Certifying the spin gap of a C₁₀H₁₀ hydrocarbon with one heptagon in the Pariser–Parr–Pople model

The molecule is C₁₀H₁₀, with the SMILES C=CC1=CC=CC=CC1=C. Its 10 carbons, numbered in that order, have one π orbital each, and the 10 bonds are 1–2–…–10 and 3–9. The Hamiltonian is H = −Σ tᵢⱼhᵢⱼ + U Σ nᵢ↑nᵢ↓ + Σ Vᵢⱼ(nᵢ − 1)(nⱼ − 1), where hᵢⱼ = Σσ (c†ᵢσ cⱼσ + h.c.) hops along a bond. The hopping tᵢⱼ is 2.2 eV on 2–3, 3–9, 4–5, 6–7 and 8–9, and 2.6 eV on the other bonds, with U = 11.26 eV. The geometry is idealized as flat, with bonds of 1.4 Å, regular rings, radial bonds from the rings and 120° angles in the chains; 1–2–3–9 is trans. The last sum has each pair of atoms once. At r Å apart, Vᵢⱼ is Ohno's form U/√(1 + (Ur/14.4)²) rounded to 0.01 eV, which at the shortest distances gives 7.59 eV at 1.40 Å, 5.35 eV at 2.37 Å and 5.25 eV at 2.425 Å.

For 10 π electrons in this finite lattice model, E(S) is the lowest energy with total spin S. Which spin lies lowest, and by how much?

Bounds are rounded outwards (lower ones down, upper ones up). Gaps and percentages come from the rounded numbers.

The Hückel levels are −5.216, −3.725, −3.377, −2.285, −0.708, 1.096, 1.893, 2.901, 4.395 and 5.027 eV, so 10 free electrons close a shell below a gap of 1.804 eV. Atom by atom, the frontier orbitals are (0.29, 0.08, −0.32, −0.29, 0.28, 0.32, −0.23, −0.33, 0.16, 0.59) at −0.708 eV and (0.43, −0.18, −0.42, 0.33, 0.33, −0.42, −0.19, 0.43, 0.005, −0.01) at 1.096 eV. The odd ring on atoms 3, 4, 5, 6, 7, 8 and 9 puts the graph outside Lieb's theorem. The table has the first four of the six possible spins.

S | multiplets | free electrons | E(S) ≤ (Lanczos vector)
0 | 19,404 | −30.62 | −21.993
1 | 29,700 | −28.82 | −20.334
2 | 12,375 | −24.64 | −16.999
3 | 1,925 | −18.36 | −12.508

The trial states suggest Δ = E(1) − E(0) ≈ 1.659 eV, but a positive lower bound on Δ needs a lower bound on E(1) above −21.993 eV. We minimize ⟨H⟩ over moments for which ⟨A†B⟩ is a positive semidefinite matrix, and verify the dual solution in interval arithmetic. The sector enters as ⟨A†Z⟩ = 0 for Z = Σnᵢ − 10 and the total Sᶻ − S and S⁺, which annihilate a multiplet's top state. Rung 0 draws A and B from 1, cᵢσ, nᵢ, nᵢ↑nᵢ↓, cᵢ↑cᵢ↓ and the spins Sᵢ, and each later rung adds a family, all together with adjoints, spin-rotated images and i ↔ j.

rung | added | moments | seconds | E(0) ≥ | E(1) ≥ | Δ ≥ | Δ ≤
0 | – | 335 and 615 | 0.6 | −30.509 | −28.684 | −6.691 | 10.175
1 | nᵢ↓cᵢ↑ on the 10 atoms | 470 and 885 | 1.0 | −25.643 | −24.371 | −2.378 | 5.309
2 | c†ᵢσ cⱼσ′ and cᵢσ cⱼσ′ on the 10 bonds | 1024 and 2375 | 11 | −23.265 | −21.718 | 0.275 | 2.931
3 | Sᶻᵢcⱼ↑ + S⁻ᵢcⱼ↓ on the 10 bonds | 1476 and 3279 | 22 | −22.890 | −21.450 | 0.543 | 2.556

Rung 2 is the first to prove Δ > 0, and the last bracket is 121% as wide as the expected gap. For the other spins, rung 1 without the condition on S⁺ gives E(S) ≥ −20.940 eV for all S ≥ 2. So the ground state is a singlet, and these bounds put every other spin at least 0.543 eV higher. The differences of each rung's two lower bounds, 1.272, 1.547 and 1.440 eV from rung 1 on, are only estimates. At rung 1, a rotation-invariant mixture with only ⟨S²⟩ ≥ 2 has 470 moments and gives E(1) ≥ −25.643 eV, a loss of 1.272 eV. Keeping Sᶻ = 1 but dropping the condition on S⁺ gives −24.371 eV, with no loss at these digits.

Some uncertified moments at rung 3, beside the trial states', are:

moment | S = 0, optimum | S = 0, trial | S = 1, optimum | S = 1, trial
⟨Sᶻ₁⟩ | 0.000 | 0.000 | 0.144 | 0.154
⟨Sᶻ₂⟩ | 0.000 | 0.000 | −0.003 | −0.040
⟨Sᶻ₃⟩ | 0.000 | 0.000 | 0.131 | 0.204
⟨Sᶻ₄⟩ | 0.000 | 0.000 | 0.093 | 0.067
⟨Sᶻ₅⟩ | 0.000 | 0.000 | 0.084 | 0.094
⟨Sᶻ₆⟩ | 0.000 | 0.000 | 0.129 | 0.183
⟨Sᶻ₇⟩ | 0.000 | 0.000 | 0.039 | −0.024
⟨Sᶻ₈⟩ | 0.000 | 0.000 | 0.147 | 0.206
⟨h₁₂⟩ | 1.722 | 1.775 | 1.535 | 1.605
⟨h₂₃⟩ | 0.746 | 0.647 | 0.912 | 0.875
⟨h₃₄⟩ | 1.472 | 1.572 | 1.080 | 0.914
⟨h₃₉⟩ | 0.730 | 0.601 | 0.860 | 0.789
⟨h₄₅⟩ | 0.921 | 0.742 | 1.200 | 1.365
⟨h₅₆⟩ | 1.528 | 1.637 | 1.149 | 0.939
⟨h₆₇⟩ | 0.885 | 0.718 | 1.126 | 1.202
⟨h₇₈⟩ | 1.563 | 1.663 | 1.262 | 1.253
electrons per orbital at −2.285 | 1.944 | 1.922 | 1.886 | 1.885
electrons per orbital at −0.708 | 1.814 | 1.841 | 1.063 | 1.047
electrons per orbital at 1.096 | 0.136 | 0.110 | 0.812 | 0.929
electrons per orbital at 1.893 | 0.096 | 0.133 | 0.243 | 0.127